Weighted clusters for the spin-1/2 XXZ model on the boracite net, Δ = 0.5

Spins 1/2 sit on the infinite boracite net (four- and three-coordinated sites). Its 3D cell has seven sites (A1 to A3, B1 to B4), and B4(1,0,0) is B4 shifted by (1,0,0) cells. Each cell's twelve bonds are equivalent, with J = 1: A1–B1, A1–B2, A1–B3, A1–B4(1,0,0), A2–B1, A2–B2(−1,−1,0), A2–B3(0,−1,0), A2–B4, A3–B1(0,0,1), A3–B2(−1,0,1), A3–B3, A3–B4.
H = Σ J (SˣᵢSˣⱼ + SʸᵢSʸⱼ + Δ SᶻᵢSᶻⱼ) counts each bond once, with Δ = 0.5 and ħ = 1. Bound the ground-state energy per site, e.

Bounds are rounded outwards (lower ones down, upper ones up). Unless stated otherwise, gaps and percentages come from the printed numbers.

Let t be the mean of ⟨SˣSˣ + SʸSʸ⟩ over the bonds and z that of ⟨SᶻSᶻ⟩ over the bonds. Then e = (12/7)t + (6/7)z. One bond splits by its total Sᶻ, with levels −0.625, 0.375, 0.125. Term by term, e ≥ −(12/7) × 0.625 > −1.0715.

Any state bounds e from above. These repeat a unit along the given cell vectors, perhaps with commuting or disjoint gates on top, so that interval arithmetic can evaluate them on the infinite lattice.
optimized unit | repeated by | e ≤
seven unentangled spins | (1,0,0) (0,1,0) (0,0,1) | −0.4285
seven spins with 12 commuting gates exp(−iθSᶻSᶻ), one a bond, in local axes | (1,0,0) (0,1,0) (0,0,1) | −0.5138
two 14-site clusters | (1,0,0) (0,2,0) (0,0,2) | −0.4910
two 14-site clusters joined by four 4-site and four 3-site gates | (1,0,0) (0,2,0) (0,0,2) | −0.5189

For Anderson's cluster bound, spread one cell's total couplings, 12 for t and 6 for z, over the matching terms in a cluster, to make an operator W. Averaged over its symmetry copies, ⟨W⟩ = 7e in the ground state, so e ≥ λ/7 for its lowest eigenvalue λ. The weights can be tuned, and other terms added with weights that cancel over equivalent places, since neither changes that average. These are six of 46 clusters tried with tuned weights, each the best trade-off of bound and simplicity in its size range, except V, picked as a weaker contrast:
I, A1 with its four neighbours: A1, B1, B2, B3, B4(1,0,0)
II, A1 with its four neighbours and two further sites: A1, B1, B3, B2, B4(1,0,0), A2, A3(0,0,−1)
III, A1 with its four neighbours and four further sites: A1, B1, B3, B2, B4(1,0,0), A2, A3(0,0,−1), A3, A2(0,1,0)
IV, A1 with its four neighbours and seven further sites: A1, B1, B3, B2, B4(1,0,0), A2(1,0,0), A3(1,0,−1), B1(1,0,0), A2, A3(0,0,−1), A3(1,0,0), A2(1,1,0)
V, an octagon with four of its twelve neighbours: A1, B1, A2, B3(0,−1,0), A1(0,−1,0), B2(0,−1,0), A2(1,0,0), B4(1,0,0), A3(1,0,0), A3(0,−1,0), A3(0,0,−1), A3(1,−1,−1)
VI, A1 with its four neighbours and nine further sites: A1, B1, B3, B2, B4(1,0,0), A2(1,0,0), A3(1,0,−1), B1(1,0,0), A2, A3(0,0,−1), A3, A2(0,1,0), A3(1,0,0), A2(1,1,0)

The table has certified lower bounds on e, with the number of free weights in brackets. The gap is from a row's best bound to the best trial state's energy, relative to that energy's magnitude, 0.5189.
cluster | sites | bonds | equal weights | tuned weights | added pair terms | added four-site terms | gap | seconds
I | 5 | 4 | −0.5812 | none free | none free | none free | 12% | <0.1
II | 7 | 6 | −0.5965 | −0.5695 (6) | −0.5656 (12) | −0.5653 (34) | 8.9% | 0.2
III | 9 | 8 | −0.6026 | −0.5623 (4) | −0.5565 (10) | −0.5559 (39) | 7.1% | 0.9
IV | 12 | 12 | −0.6065 | −0.5552 (12) | −0.5439 (48) | not run | 4.8% | 4
V | 12 | 12 | −0.6005 | −0.5915 (2) | −0.5901 (4) | not run | 14% | 0.5
VI | 14 | 14 | −0.6011 | −0.5493 (14) | −0.5404 (72) | not run | 4.1% | 45
On VI, tuned weights close 63% of the gap from −0.6011 and added pair terms 11%. The 9 sites of III beat the 12 of V by 0.0342.

Number the sites of VI from 1 to 14. Each row's terms share its weight evenly.
for | terms | equal weight | mean in a ground state of that W | tuned weight
t | 1–2 | 6/7 | −0.229 | 2.3
t | 1–3 | 6/7 | −0.229 | 2.3
t | 1–4, 1–5 | 12/7 | −0.239 | 5
t | 2–9, 2–10 | 12/7 | −0.339 | 0.5
t | 3–11, 3–12 | 12/7 | −0.339 | 0.5
t | 4–7, 5–6 | 12/7 | −0.265 | 1
t | 4–14, 5–13 | 12/7 | −0.370 | 0.4
t | 6–8, 7–8 | 12/7 | −0.332 | 0
z | 1–2 | 3/7 | −0.051 | 0.7
z | 1–3 | 3/7 | −0.051 | 0.7
z | 1–4, 1–5 | 6/7 | −0.058 | 1.3
z | 2–9, 2–10 | 6/7 | −0.115 | 0.8
z | 3–11, 3–12 | 6/7 | −0.115 | 0.8
z | 4–7, 5–6 | 6/7 | −0.079 | 0.3
z | 4–14, 5–13 | 6/7 | −0.138 | 1.2
z | 6–8, 7–8 | 6/7 | −0.128 | 0.2
Equal weights let t be −0.370 on 4–14 but −0.229 on the equivalent 1–3. Tuning gives these two terms the weights 0.20 and 2.3, and both means become −0.285 in a mixture of the tuned W's lowest states. For total Sᶻ = 0, 1, 2, 3, 4, W's lowest levels are −3.8451, −3.8370, −3.8046, −3.7309, −3.4931, and no other sector goes below the least of them. With these rounded weights, interval Cholesky factorization proves W ≥ −3.8452, so e ≥ −0.5494. The table's −0.5493 comes from a separate certificate, with the weights tuned to seven decimals.

That optimum still tells apart operators that the lattice makes equivalent. Added terms equalize the sets (a), (b) and (c) in turn, each the best of up to four tried, using 23 of the 58 further free weights.
set | added terms | mean just before its turn | weight
(a) | SˣSˣ + SʸSʸ on 1–8 | −0.164 | 0.747
(a) | SˣSˣ + SʸSʸ on 2–11, 2–12 | −0.222 | −0.186
(a) | SˣSˣ + SʸSʸ on 3–9, 3–10 | −0.222 | −0.192
(a) | SˣSˣ + SʸSʸ on 4–6, 5–7 | −0.220 | −0.013
(a) | SˣSˣ + SʸSʸ on 4–13, 5–14 | −0.217 | −0.236
(a) | SˣSˣ + SʸSʸ on 8–13, 8–14 | −0.257 | −0.12
(b) | SˣSˣ + SʸSʸ on 1–6, 1–7 | 0.202 | 0.046
(b) | SˣSˣ + SʸSʸ on 1–9, 1–10 | 0.200 | −0.25
(b) | SˣSˣ + SʸSʸ on 1–11, 1–12 | 0.200 | −0.267
(b) | SˣSˣ + SʸSʸ on 1–13, 1–14 | 0.200 | −0.444
(b) | SˣSˣ + SʸSʸ on 6–7 | 0.212 | 0.064
(b) | SˣSˣ + SʸSʸ on 6–13, 7–14 | 0.236 | 0.296
(b) | SˣSˣ + SʸSʸ on 9–10 | 0.239 | 0.24
(b) | SˣSˣ + SʸSʸ on 9–11, 10–12 | 0.256 | 0.01
(b) | SˣSˣ + SʸSʸ on 11–12 | 0.240 | 0.248
(b) | SˣSˣ + SʸSʸ on 13–14 | 0.257 | 0.057
(c) | Sᶻ₁Sᶻ₆, Sᶻ₁Sᶻ₇ | 0.006 | 0.073
(c) | Sᶻ₁Sᶻ₉, Sᶻ₁Sᶻ₁₀ | 0.004 | −0.192
(c) | Sᶻ₁Sᶻ₁₁, Sᶻ₁Sᶻ₁₂ | 0.004 | −0.174
(c) | Sᶻ₁Sᶻ₁₃, Sᶻ₁Sᶻ₁₄ | 0.004 | −0.271
(c) | Sᶻ₆Sᶻ₇ | 0.022 | 0.123
(c) | Sᶻ₆Sᶻ₁₃, Sᶻ₇Sᶻ₁₄ | 0.024 | 0.145
(c) | Sᶻ₉Sᶻ₁₀ | 0.030 | 0.13
(c) | Sᶻ₉Sᶻ₁₁, Sᶻ₁₀Sᶻ₁₂ | 0.009 | 0.012
(c) | Sᶻ₁₁Sᶻ₁₂ | 0.030 | 0.132
(c) | Sᶻ₁₃Sᶻ₁₄ | 0.022 | 0.022
The 16 earlier weights are now 2.236, 2.303, 4.614, 0.752, 0.765, 0.979, 0.576, −0.225, 0.915, 0.919, 1.87, 0.455, 0.455, 0.286, 0.654, 0.446. With this rounding, W ≥ −3.7961, so e ≥ −0.5423, a gain of 0.0071. With unrounded weights, the three steps bring 51%, 33% and 16% of the gain. The table's −0.5404 comes from a separate certificate, with all 72 free weights tuned to seven decimals.

The best lower bound is the table's entry for VI with added pair terms, whose certificate isn't printed. So −0.5404 ≤ e ≤ −0.5189, which is 0.0904 to 0.1119 below the unentangled state's −0.4285. Quantum Monte Carlo on 1512 sites at temperature 1/40 gives an uncertified −0.5217 ± 0.0002, 87% of the way from the lower bound to the upper.
uncertified mean | optimum of cluster VI | best trial state | difference × coefficient in e
t | −0.2812 | −0.2711 | 0.0173
z | −0.0680 | −0.0633 | 0.0040
The last column adds up to 0.0213, which differs from cluster VI's gap of 0.0215 owing to rounding.

Retuning cluster IV, without added terms, at other values of Δ gives these bounds, beside its uncertified means:
Δ | e ≥ | t | z
−0.1 | −0.4896 | −0.29 | −0.05
0.1 | −0.5094 | −0.29 | −0.06
0.3 | −0.5312 | −0.29 | −0.07
0.7 | −0.5815 | −0.28 | −0.08
0.9 | −0.6130 | −0.26 | −0.11
1.3 | −0.7087 | −0.19 | −0.17
Used as a trial state at another Δ, the original ground state has energy e + ((12/7)z)(Δ − 0.5), which can't be below that row's bound. Since e ≤ −0.5189, Δ = 0.9 gives z ≥ (−0.6130 + 0.5189)/(24/35) ≥ −0.138 and Δ = −0.1 gives z ≤ (−0.4896 + 0.5189)/(−36/35) ≤ −0.028.